Classical Heisenberg spins on the strained kagome lattice, with J₁, J₂, J₃, J₄ and J₄′

The infinite strained kagome lattice has sites (1,−1), (1,1) of type A and (2,0) of type B, repeated with periods (4,0) and (2,2), with metric R² = x² + 4y². Each site has a classical unit vector S in three dimensions, and H = Σ J Sᵢ·Sⱼ, counting each pair once, with couplings labelled by symmetry class.

class | R² | example | pairs per site
1 | 4 | (−1,1) to (1,1), A–A | 2/3
2 | 5 | (1,1) to (2,0), A–B | 4/3
3 | 13 | (1,1) to (−2,0), A–B | 4/3
4 | 16 | (1,−1) to (1,1), A–A, no site at its midpoint | 2/3
4′ | 16 | (−3,1) to (1,1), A–A, a site at its midpoint | 2/3

Bound the ground-state energy per site, E₀, for (J₁, J₂, J₃, J₄, J₄′) = (10, −4, 3, −2, −1), (−4, −2, 1, 1, 1), (4, 4, 3, −1, 3) and (6, −2, 1, −1, 2).

Decimal bounds are rounded outwards (lower ones down, upper ones up). Gaps come from the printed bounds.

The Luttinger–Tisza method relaxes |S| = 1 on every site to ⟨|S|²⟩ = 1 on average. The energy is then a quadratic form in Fourier modes, so E₀ ≥ min λ(k), where λ is the lowest eigenvalue of Λ = ½ Σ J e^(ik·r), summed over the separations r from one sublattice to another. Here k·r = ux + vy, and the sublattices are those of (1,1), (1,−1) and (2,0). The nonzero upper entries are
Λ₁₁ = Λ₂₂ = J₄′ cos 4u
Λ₁₂ = J₁ cos 2u + J₄ cos 2v
Λ₁₃ = J₂ cos(u−v) + J₃ cos(3u+v)
Λ₂₃ = J₂ cos(u+v) + J₃ cos(3u−v)

Symmetric points of the zone, with some exact eigenvalues, are:
k₁ = (0°, 0°): J₄′ − J₁ − J₄, and two more
k₂ = (45°, 45°): −J₄′, and two more
k₃ = (0°, 90°): 0, J₁ − J₄ + J₄′, J₄ + J₄′ − J₁

For (10, −4, 3, −2, −1), in terms of each class's mean C = ⟨Sᵢ·Sⱼ⟩, the energy per site is E = (20/3)C₁ − (16/3)C₂ + 4C₃ − (4/3)C₄ − (2/3)C₄′ ≥ −18. A squared sum of the spins a, b, c, … of a cluster is never negative, and averaging it over the cluster's symmetry images constrains these means. Brackets give the classes of its pairs. Elaborate squares can do better than simple ones, but are listed only where they match the best bound from λ.
On the triangle a (2,0), b (−1,1), c (1,1) [bc in class 1; ac in 2; ab in 3], ⟨|a + 2b + c|²⟩ = 6 + 4C₁ + 2C₂ + 4C₃, so L₁ = 3 + 2C₁ + C₂ + 2C₃ ≥ 0.
On the triangle a (−1,1), b (1,1), c (0,2) [ab in 1; ac, bc in 2], L₂ = ⟨|a + b − c|²⟩ = 3 + 2C₁ − 4C₂ ≥ 0.
On (2,0), (−1,1), (3,1) [ac in 2; ab in 3; bc in 4′], L₃ = ⟨|a + b − c|²⟩ = 3 − 2C₂ + 2C₃ − 2C₄′ ≥ 0.
On (−1,1), (1,1), (3,1) [ab, bc in 1; ac in 4′], ⟨|a + 2b + c|²⟩ = 6 + 8C₁ + 2C₄′, so L₄ = 3 + 4C₁ + C₄′ ≥ 0. So E + 110/9 = (44/27)L₁ + (14/9)L₂ + (10/27)L₃ + (2/27)L₄ + (4/3)(1 − C₄) ≥ 0.
In floating point, λ = −9, −6.5178, −13 at the symmetric points. The least found is −13, at k₃. That is weaker than the bound so far. The eigenvector at (0°, 90°) would need |S|² = (3/2, 3/2, 0) on the sublattices.
Lyons and Kaplan fix ⟨|S|²⟩ on each type of site, so a shift of Λ’s diagonal that sums to zero costs unit spins nothing. Adding 99/50 on A and −99/25 on B lifts the least λ to −11.8446, at k = (19.8°, 90°). A grid of N steps along each reciprocal period misses at most B(2π/N)²/8, where B sums bounds on Λ's second derivatives in those phases. With B = 43/4, the grid N = 8192 (refined only where needed, in interval arithmetic) has the least λ = −11.84458, and so proves E₀ ≥ −11.8446.
Coplanar spins at azimuth k·r + φ on the site at r (one φ for each sublattice), with k = (19.8°, 90°), φ = (0°, 180°, 0°), all at polar angle 90° (as whenever none is given), have C = (−0.77051, 0.33874, −0.86074, 1, 0.18738) and E ≤ −11.8445. So −11.8446 ≤ E₀ ≤ −11.8445. Relative to the size of the upper bound, the gaps were 52% (bonds), 3.2% (squares) and 0.00084% (Lyons–Kaplan, all from the grid and rounding).

For (−4, −2, 1, 1, 1), E = −(8/3)C₁ − (8/3)C₂ + (4/3)C₃ + (2/3)C₄ + (2/3)C₄′ ≥ −8.
On the sites of L₁, L₅ = ⟨|a + b − c|²⟩ = 3 − 2C₁ − 2C₂ + 2C₃ ≥ 0.
On (1,−1), (2,0), (1,1) [ab, bc in 2; ac in 4], L₆ = ⟨|a − b + c|²⟩ = 3 − 4C₂ + 2C₄ ≥ 0.
On the sites of L₄, L₇ = ⟨|a − b + c|²⟩ = 3 − 4C₁ + 2C₄′ ≥ 0. So E + 4 = (2/3)L₅ + (1/3)L₆ + (1/3)L₇ ≥ 0.
Here λ = −2.7321, −3.5414, −4 at the symmetric points. The least found is −4, at k₃. The eigenvector at (0°, 90°) would need |S|² = (3/2, 3/2, 0) on the sublattices.
Adding 1/3 on A and −2/3 on B lifts the least λ to −11/3, at k₂ and k₃. With B = 5, the grid N = 8192 has the least λ = −11/3, and so proves E₀ ≥ −3.6667, in 0.1 s.
Coplanar spins with k = (−60°, 60°), φ = (0°, 180°, 180°) have C = (1/2, 3/4, 0, 1/2, −1/2) and E = −10/3. Noncoplanar spins with periods (8,0), (4,4), pointing along [−1,1,0] at (2,0); [0,1,−1] at (1,1); [1,1,0] at (0,2); [−1,0,−1] at (3,1); [1,0,1] at (1,3); [−1,−1,0] at (0,−2); [−1,0,1] at (1,−1); [1,−1,0] at (−2,0); [1,0,−1] at (−1,1); [0,−1,−1] at (5,1); [0,−1,1] at (3,3); [0,1,1] at (3,−1), have C = (1/2, 1/2, −1/2, −1/2, 0) and E = −11/3. So −3.6667 ≤ E₀ ≤ −11/3. The gaps were 118% (bonds), 9.1% (squares) and 0.00091% (Lyons–Kaplan, all from the grid and rounding).

For (4, 4, 3, −1, 3), E = (8/3)C₁ + (16/3)C₂ + 4C₃ − (2/3)C₄ + 2C₄′ ≥ −44/3.
On a (2,0), b (−1,1), c (1,1), d (3,1) [bc, cd in 1; ac, ad in 2; ab in 3; bd in 4′], ⟨|a + b + c + d|²⟩ = 4 + 4C₁ + 4C₂ + 2C₃ + 2C₄′, so L₈ = 2 + 2C₁ + 2C₂ + C₃ + C₄′ ≥ 0.
On the sites of L₈, L₉ = ⟨|2a + b + c + d|²⟩ = 7 + 4C₁ + 8C₂ + 4C₃ + 2C₄′ ≥ 0.
On the sites of L₃, L₁₀ = ⟨|a + b + c|²⟩ = 3 + 2C₂ + 2C₃ + 2C₄′ ≥ 0. So E + 41/6 = (1/3)L₈ + (1/2)L₉ + (1/3)L₁₀ + (1 + C₃) + (2/3)(1 − C₄) ≥ 0.
Here λ = −7.3441, −3.3028, −2 at the symmetric points. The least found is −7.3441, at k₁. That is weaker than the bound so far. The eigenvector at (0°, 0°) would need |S|² = (0.53, 0.53, 1.94) on the sublattices.
Adding −13/9 on A and 26/9 on B lifts the least λ to −6.2140, at k = (32.9°, 90°). With B = 43/4, the grid N = 8192 has the least λ = −6.2140, and so proves E₀ ≥ −6.2141.
Coplanar spins with k = (11°, 180°), φ = (0°, 0°, 0°) have C = (0.9272, −0.9816, −0.8387, 1, 0.7193) and E ≤ −5.3455. Noncoplanar spins with k = (32.9°, 90°), φ = (180°, 0°, 180°) and polar angles (49.9°, 49.9°, 172.4°) have C = (0.17505, −0.58351, −0.73847, 1, 0.02643) and E ≤ −6.2129. So −6.2141 ≤ E₀ ≤ −6.2129. The gaps were 136% (bonds), 10% (squares) and 0.019% (Lyons–Kaplan).

For (6, −2, 1, −1, 2), E = 4C₁ − (8/3)C₂ + (4/3)C₃ − (2/3)C₄ + (4/3)C₄′ ≥ −10.
On the sites of L₄, L₁₁ = ⟨|a + b + c|²⟩ = 3 + 4C₁ + 2C₄′ ≥ 0. So E + 6 = (2/3)L₂ + (2/3)L₁₁ + (4/3)(1 + C₃) + (2/3)(1 − C₄) ≥ 0.
Here λ = −3, −4.1623, −5 at the symmetric points. The least found is −6.2925, at k = (28°, 90°). That is weaker than the bound so far. The eigenvector there would need |S|² = (1.26, 1.26, 0.48) on the sublattices.
Adding 1 on A and −2 on B lifts the least λ to −6, at k = (30°, 90°).
Coplanar spins with k = (30°, 90°), φ = (0°, 180°, 0°) have C = (−1/2, 1/2, −1, 1, −1/2) and E = −6. So E₀ = −6. The gaps were 67% (bonds) and 0 (squares).